Boundary terms in a cluster bound for the pair-hopping model on the strained honeycomb lattice at n = 3/4

Spin-½ electrons move on an infinite two-dimensional lattice with sites A and B in each cell. Each cell's bonds, with the far end's cell offset in brackets, are of two types:
  α (zigzag chains): B–A(1,0), B–A(0,1), with t = 1, W = −2
  β (between chains): A–B, with t = 0.7, W = −0.98
Each site has three bonds.

  H = Σ_bonds [−t T_ij − W P_ij] + Σ_sites U d_i,

with T_ij = Σ_σ (c†_iσ c_jσ + h.c.), n_i = n_i↑ + n_i↓, d_i = n_i↑ n_i↓ and P_ij = c†_i↑ c†_i↓ c_j↓ c_j↑ + h.c. Here U = 2. There are n = 3/4 electrons per site, or 3/2 per cell, and e is the ground-state energy per site.

Take the cluster A00 B00 A01 A10, with sites numbered 1 to 4 in that order. Sites are named by position, so B10 is site B of cell (1,0). Which equalities between the means of equivalent operators raise its lower bound on e most, starting from equal weights?

Bounds are rounded outwards (lower ones down, upper ones up). Gaps and percentages come from the printed numbers.

Averaging a ground state over the lattice's symmetries keeps its energy and gives equivalent terms equal means. All sites are equivalent. So if a cluster operator h has the same total coefficient, for each type of term, as one cell of H − μ Σ n_i, then 2e − 1.5μ = ⟨h⟩, which is at least the lowest level λ of h over all sectors of particle number and Sᶻ. Each bound has its own best μ, and a cluster's means refer to a mixture of the lowest states of h with the right density. The cluster has the bonds α 23 24, β 12. Equal weights give
  h = −(T_23 + T_24) − 0.7 T_12 + (d_1 + d_2 + d_3 + d_4) + 2(P_23 + P_24) + 0.98 P_12 − μ[0.5(n_1 + n_2 + n_3 + n_4)],
and e ≥ −1.2344 at μ ≈ 0.49. The largest sector has 36 states. Some of the means that should agree are (uncertified)
  d_1 0.047, d_2 0.323, d_3 0.019;
  n_1 0.993, n_2 1.104, n_3 0.452.

Upper bounds come from trial states. Uncorrelated sites, filled at random so as to minimize just the on-site terms, have energy 0. A Hartree–Fock state in a tripled cell (local spins up to 0.23, a net spin of 0.04 per site, densities that differ by up to 0.11 on equivalent sites) gives e ≤ −0.7527. Separate strips holding 11/12 of the bonds, in matrix-product states of bond dimension 120, give e ≤ −0.8426. A gap is the distance from a lower bound to −0.8426, relative to the energy 0.8426 gained over the uncorrelated sites.

If operators F and G are equivalent in the lattice, a multiple of F − G may be added to h, and the best one forces ⟨F⟩ = ⟨G⟩. Below, operators are averaged over the permutations generated by (3 4). We write X_ij = Σ_σ (c†_iσ c_jσ + h.c.) n_i,−σ. For the five types of operator whose means disagree most, among simple ones on up to three orbitals, imposing just the most violated relation gives
  X_23 − X_32, with mean 0.882: e ≥ −1.1715;
  n_2 − n_3, with mean 0.652: e ≥ −1.1785;
  d_2 − d_3, with mean 0.304: e ≥ −1.1832;
  n_1 d_2 − n_2 d_1, with mean 0.270: e ≥ −1.2061;
  X_21 − X_12, with mean 0.024: e ≥ −1.2343.
Each step below makes such trials and keeps the best, reoptimizing all coefficients. An arrow is a translation, and ~ another symmetry.
step | F | G | their sites | ⟨F⟩, ⟨G⟩ before | both after | lower bound | its rise as a share of the starting gap
1 | X_23 | X_32 | B00 A01 ~ A01 B00 | 0.714, −0.168 | 0.289 | −1.1715 | 16%
2 | d_2 | d_1 | B00 ~ A00 | 0.249, 0.047 | 0.168 | −1.1435 | 7.1%
3 | n_2 | n_3 | B00 ~ A01 | 0.799, 0.720 | 0.759 | −1.1403 | 0.8%
4 | X_21 | X_12 | B00 A00 ~ A00 B00 | 0.334, 0.277 | 0.312 | −1.1393 | 0.3%
5 | d_3 | d_2 | A01 ~ B00 | 0.165, 0.153 | 0.158 | −1.1386 | 0.2%
6 | n_1 d_2 | n_2 d_1 | A00 B00 ~ B00 A00 | 0.083, 0.072 | 0.076 | −1.1376 | 0.3%
7 | n_3 | n_1 | A01 → A00 | 0.762, 0.713 | 0.750 | −1.1363 | 0.3%
8 | n_3 d_2 | n_2 d_3 | A01 B00 ~ B00 A01 | 0.059, 0.055 | 0.057 | −1.1359 | 0.1%

Steps 1, 4, 6 and 8 bring in operators that h did not contain. Rounded to three decimals, the final certificate, at μ = 0.042, adds to h
  0.334(X_23 − X_32) + 0.09(d_2 − d_1) + 0.351(n_2 − n_3) + 0.141(X_21 − X_12) + 0.504(d_3 − d_2) + 0.446(n_1 d_2 − n_2 d_1) + 0.079(n_3 − n_1) + 0.364(n_3 d_2 − n_2 d_3).
With 0, 1, 2, … electrons the lowest levels are about 0.00, −1.50, −2.335, −2.335, −2.335, −1.91, −1.51, 0.92, 3.83. The proved minimum gives e ≥ [−2.3348 + 0.042 × 1.5]/2 = −1.1359.

Optimizing the weights of H's terms imposes 4 relations and gives −1.1483. Whole families add to that:
family | more relations | lower bound | share of that gap closed
+ X_ij | 2 | −1.1382 | 3.3%
+ n_i d_j | 2 | −1.1470 | 0.4%
+ the families on up to two orbitals together | 4 | −1.1359 | 4.1%
The single families' largest mismatches at the optimized weights are X_23 0.331 against X_32 0.201; n_2 d_3 0.058 against n_3 d_2 0.050.
The last row took <0.1 s from a warm start, and the eight chosen relations reach 100% of its gain over their starting point.

The gap 0.2933 of the best bound splits among the terms of H by the difference of their uncertified means:
term | coefficient per site | mean in the bound | in the best trial state | part of the gap
d_i | 2 | 0.1567 | 0.0814 | −0.1506
T_ij on α bonds | −1 | 0.8887 | 0.7730 | 0.1157
P_ij on α bonds | 2 | −0.1105 | 0.0026 | 0.2262
T_ij on β bonds | −0.35 | 0.8933 | 0.7406 | 0.0534
P_ij on β bonds | 0.49 | −0.0549 | 0.0440 | 0.0485
These approximate parts add up to 0.2932.

Result: −1.1359 ≤ e ≤ −0.8426, a gap of 35%. The lower bound comes from step 8, as worked above. The best mean-field energy found, −0.7527, is too high by 0.0899 to 0.3832.